Effective mass along ∇z from the ground state's density, in an orthorhombic lattice with space group Pnc2

In the infinite continuum, H = −∇² + (∇²√ρ)/√ρ has ground state √ρ, where

ρ = 1 + 0.4 C₁ + 0.4 C₂ + 0.2 C₃ + 0.4 C₄
C₁ = cos x
C₂ = sin x sin y
C₃ = cos y sin z
C₄ = cos x cos y cos z

The coordinates are the phases of the reciprocal basis vectors, in which ∇² = ∂x² + 0.75∂y² + 1.25∂z². For small k along ∇z the lowest band is φ|k|². Bound φ = m/m*, which is also a mean-field condensate's superfluid fraction at this density.

Bounds are rounded outwards (lower ones down, upper ones up). Percentages come from the printed numbers.

For periodic u, the state √ρ exp(iκ(z + u)) has energy κ²J, where J = ⟨ρ|∇(z + u)|²⟩ is a mean over the cell. The best u is exact to order κ², so φ = min J/1.25. Subdividing the cell proves 0.15 ≤ ρ ≤ 1.85, so φ ≥ 0.15. By Cauchy–Schwarz, any conserved current also gives a lower bound. A uniform one gives φ ≥ 1/⟨1/ρ⟩ ≥ 0.80, and straight streamlines (Leggett) the mean of each line's harmonic mean, φ ≥ 0.96. At fixed z, ρ averages to 1, so no u(z) improves on φ ≤ 1.

Any u has a residual r = ∇·ρ∇(z + u), and correcting it would lower J by exactly ⟨r (−∇·ρ∇)⁻¹ r⟩. Replacing ρ there by its extremes puts the minimum between J − R/0.15 and J − R/1.85, where R = ⟨r (−∇²)⁻¹ r⟩. These 15 waves are needed, with −∇²f = tf:

wave | t | mean square
f₁ = cos y cos z | 2 | 1/4
f₂ = cos x cos y sin z | 3 | 1/8
f₃ = cos x | 1 | 1/2
f₄ = cos y sin z | 2 | 1/4
f₅ = cos x cos y cos z | 3 | 1/8
f₆ = cos x cos 2y | 4 | 1/4
f₇ = sin 2z | 5 | 1/2
f₈ = sin x sin 2y cos z | 5.25 | 1/8
f₉ = cos 2x cos y sin z | 6 | 1/8
f₁₀ = cos x cos 2z | 6 | 1/4
f₁₁ = cos 2y sin 2z | 8 | 1/4
f₁₂ = sin 2x sin 2y sin z | 8.25 | 1/8
f₁₃ = cos 2x sin 2z | 9 | 1/4
f₁₄ = cos x cos 2y cos 2z | 9 | 1/8
f₁₅ = cos 2x cos 2y sin 2z | 12 | 1/8

∇z·∇C₁ = 0, ∇z·∇C₂ = 0, ∇z·∇C₃ = 1.25 f₁ and ∇z·∇C₄ = −1.25 f₂. So u = 0 has r = 0.25 f₁ − 0.5 f₂ and R = 0.25²×(1/4)/2 + 0.5²×(1/8)/3 ≈ 0.01823, giving 0.902 ≤ φ ≤ 0.993, which gains nothing from below. Next vary u in f₁ and f₂.

−∇·(C₁∇f₁) = 2 f₅
−∇·(C₂∇f₁) = (11/8) f₈
−∇·(C₃∇f₁) = (5/8) f₇ + f₁₁
−∇·(C₄∇f₁) = (3/8) f₆ + (5/8) f₁₀ + f₁₄
−∇·(C₁∇f₂) = f₄ + 2 f₉
−∇·(C₂∇f₂) = (19/16) f₁₂
−∇·(C₃∇f₂) = (1/4) f₃ + (5/8) f₆ − (7/8) f₁₀ − (5/4) f₁₄
−∇·(C₄∇f₂) = (5/16) f₇ + (1/2) f₁₁ + (9/16) f₁₃ + (3/4) f₁₅

With coefficients c₁ and c₂, J = 1.25 − 0.125 c₁ + 0.125 c₂ + 0.5 c₁² + 0.375 c₂². Near its minimum, u = 0.12 f₁ − 0.17 f₂ has J ≈ 1.23179 and
r = 0.01 f₁ + 0.01 f₂ + 0.0085 f₃ + 0.068 f₄ − 0.096 f₅ + 0.00325 f₆ + 0.00625 f₇ − 0.066 f₈ + 0.136 f₉ − 0.05975 f₁₀ + 0.01 f₁₁ + 0.08075 f₁₂ + 0.03825 f₁₃ − 0.0905 f₁₄ + 0.051 f₁₅.
Then R ≈ 0.00194 (its largest parts being 30% from f₄, 20% from f₉ and 20% from f₅), so 0.9750 ≤ φ ≤ 0.9846. The best u has the symmetry of ∇z·∇ρ, and all such waves up to a cutoff give:

symmetrized waves in u | J/1.25 ≤ | φ ≥ | φ ≤ | width/(1 − φ) | time
7 with t ≤ 3 | 0.9846 | 0.9788 | 0.9841 | 32% | 1 ms
18 with t ≤ 6 | 0.9840 | 0.9814 | 0.9838 | 14% | 0.9 ms
41 with t ≤ 11 | 0.98355 | 0.98280 | 0.98349 | 4.2% | 1 ms
92 with t ≤ 19.75 | 0.98341 | 0.98328 | 0.98340 | 0.72% | 6 ms
204 with t ≤ 32.25 | 0.983380 | 0.983364 | 0.983379 | 0.090% | 8 ms
452 with t ≤ 55 | 0.9833757 | 0.9833745 | 0.9833756 | 0.0066% | 24 ms

So 1.0169054 ≤ m*/m ≤ 1.0169066. Second order in ρ − 1 gives 1 − 0.01823/1.25, which is provably too high, by about 12% of 1 − φ. Along ∇x, φ lies in [0.8779, 0.8780], so that direction is heavier. Along ∇y, φ lies in [0.9713, 0.9714], so that direction is heavier.

Changing the modulation gives:

ρ | second order | certified φ
1 + 0.2 C₁ + 0.2 C₂ + 0.1 C₃ + 0.2 C₄ | 0.9964 | [0.9962, 0.9963]
1 + 0.4 C₂ + 0.2 C₃ + 0.4 C₄ | 0.9854 | [0.9849, 0.9850]
1 + 0.4 C₁ + 0.2 C₃ + 0.4 C₄ | 0.9854 | [0.9836, 0.9837]
1 + 0.4 C₁ + 0.4 C₂ + 0.4 C₄ | 0.9917 | [0.9904, 0.9905]
1 + 0.4 C₁ + 0.4 C₂ + 0.2 C₃ | 0.9938 | [0.9932, 0.9933]